Solvable potentials from below for an octic potential on the line

(a) A particle on the line has H = −d²/dx² + V with V = x⁸/4 + x⁶/2 + x² (ħ²/2m = 1). E₀ < E₁ < … are its levels among odd states. Bound the first levels from below, each by its own solvable potential, and enclose the spacing E₁ − E₀.
(b) As in (a), with V = x⁸/4 + x⁶ + x².

Bounds are rounded outwards (lower ones down, upper ones up). Percentages and bounds on E₁ − E₀ come from the rounded numbers as printed.

(a) Writing ψ = xf(|x|) makes f a radial function in 3 dimensions, with ∇²f = f″ + 2f′/x and weight x². Below, x stands for |x|.

By the min–max principle, V ≥ V₀ + C everywhere puts each level at least C above the matching level of V₀. The best V₀ can differ for each n.

Level n = 0. The harmonic potential V₀ = 9x²/4 has levels eₙ = (3/2)(4n + 3). Since
  V − V₀ + 2/3 = x⁸/4 + x⁶/2 − 5x²/4 + 2/3 = (x² − 3/4)²(x⁴/4 + 7x²/8 + 75/64) + x²/64 + 23/3072 ≥ 0
min–max gives E₀ ≥ 9/2 − 2/3 = 23/6.

Level n = 1. The harmonic potential V₀ = 25x²/4 has levels eₙ = (5/2)(4n + 3). Since
  V − V₀ + 41/8 = x⁸/4 + x⁶/2 − 21x²/4 + 41/8 = (x² − 3/2)²(x⁴/4 + 5x²/4 + 87/208) + (36/13)(x² − 59/48)² ≥ 0
min–max gives E₁ ≥ 35/2 − 41/8 = 99/8.

Level n = 2. The harmonic potential V₀ = 9x² has levels eₙ = 3(4n + 3). Since
  V − V₀ + 37/4 = x⁸/4 + x⁶/2 − 8x² + 37/4 = (x² − 3/2)²(x⁴/4 + 5x²/4 + 19/16) + 2(x² − 29/16)² + 1/128 ≥ 0
min–max gives E₂ ≥ 33 − 37/4 = 95/4.

Upper bounds. The eigenvalues of H on any two-dimensional subspace, its Ritz values, lie above E₀ and E₁ in turn. Take φ = e^(−3x²/2) and the orthogonal χ = (x² − 1/2)φ. Matrix elements are taken as (g, Hh) = ∫(g′h′ + Vgh). Averaging over the normalized φ², ⟨xⁿ⁺²⟩/⟨xⁿ⟩ = (n + 3)/6, so ⟨x²⟩ = 1/2, ⟨x⁴⟩ = 5/12, ⟨x⁶⟩ = 35/72, ⟨x⁸⟩ = 35/48, ⟨x¹⁰⟩ = 385/288 and ⟨x¹²⟩ = 5005/1728. Then
  (φ, Hφ) = ⟨x⁸/4 + x⁶/2 + 10x²⟩ = 35/192 + 35/144 + 5 = 3125/576
  (φ, Hχ) = ⟨x¹⁰/4 + 3x⁸/8 − x⁶/4 + 10x⁴ − 11x²⟩ = 385/1152 + 35/128 − 35/288 + 25/6 − 11/2 = −61/72
  (χ, Hχ) = ⟨x¹²/4 + x¹⁰/4 − 7x⁸/16 + 81x⁶/8 − 22x⁴ + 25x²/2⟩ = 5005/6912 + 385/1152 − 245/768 + 315/64 − 55/6 + 25/4 = 9485/3456
  ‖χ‖² = ⟨x⁴ − x² + 1/4⟩ = 5/12 − 1/2 + 1/4 = 1/6
The Ritz values solve (E − 3125/576)(E − 9485/576) = 3721/864, so E₀ ≤ 6305/576 − √((265/48)² + 3721/864) < 5.1 and E₁ ≤ 6305/576 + √((265/48)² + 3721/864) < 16.9.

So 3.8 ≤ E₀ ≤ 5.1 and 12.3 ≤ E₁ ≤ 16.9, which gives 7.2 ≤ E₁ − E₀ ≤ 13.1. Numerically (not certified) the levels are 4.94, 16.06 and 31.49, so the lower bounds 3.8, 12.3 and 23.7 miss by 10%, 34% and 70% of the first spacing.

(b) Level n = 0. The harmonic potential V₀ = 4x² has levels eₙ = 2(4n + 3). Since
  V − V₀ + 29/16 = x⁸/4 + x⁶ − 3x² + 29/16 = (1/4)(x⁴ + 2x² − 5/2)² + (1/4)(x² − 1)² ≥ 0
min–max gives E₀ ≥ 6 − 29/16 = 67/16.

Level n = 1. The harmonic potential V₀ = 9x² has levels eₙ = 3(4n + 3). Since
  V − V₀ + 61/8 = x⁸/4 + x⁶ − 8x² + 61/8 = (x² − 3/2)²(x⁴/4 + 7x²/4 + 7/16) + (17/4)(x² − 5/4)² ≥ 0
min–max gives E₁ ≥ 21 − 61/8 = 107/8.

Level n = 2. With the same comparison to V₀ = 9x², min–max gives E₂ ≥ 33 − 61/8 = 203/8.

Upper bounds. Take φ = e^(−7x²/4) and the orthogonal χ = (x² − 3/7)φ. Averaging over the normalized φ², ⟨xⁿ⁺²⟩/⟨xⁿ⟩ = (n + 3)/7, so ⟨x²⟩ = 3/7, ⟨x⁴⟩ = 15/49, ⟨x⁶⟩ = 15/49, ⟨x⁸⟩ = 135/343, ⟨x¹⁰⟩ = 1485/2401 and ⟨x¹²⟩ = 19305/16807. Then
  (φ, Hφ) = ⟨x⁸/4 + x⁶ + 53x²/4⟩ = 135/1372 + 15/49 + 159/28 = 4173/686
  (φ, Hχ) = ⟨x¹⁰/4 + 25x⁸/28 − 3x⁶/7 + 53x⁴/4 − 355x²/28⟩ = 1485/9604 + 3375/9604 − 45/343 + 795/196 − 1065/196 = −4815/4802
  (χ, Hχ) = ⟨x¹²/4 + 11x¹⁰/14 − 159x⁸/196 + 2633x⁶/196 − 355x⁴/14 + 2437x²/196⟩ = 19305/67228 + 16335/33614 − 21465/67228 + 39495/9604 − 5325/686 + 7311/1372 = 35841/16807
  ‖χ‖² = ⟨x⁴ − 6x²/7 + 9/49⟩ = 15/49 − 18/49 + 9/49 = 6/49
The Ritz values solve (E − 4173/686)(E − 11947/686) = 7728075/941192, so E₀ ≤ 4030/343 − √((3887/686)² + 7728075/941192) < 5.4 and E₁ ≤ 4030/343 + √((3887/686)² + 7728075/941192) < 18.1.

So 4.1 ≤ E₀ ≤ 5.4 and 13.3 ≤ E₁ ≤ 18.1, which gives 7.9 ≤ E₁ − E₀ ≤ 14.0. Numerically (not certified) the levels are 5.34, 17.43 and 34.05, so the lower bounds 4.1, 13.3 and 25.3 miss by 10%, 34% and 72% of the first spacing.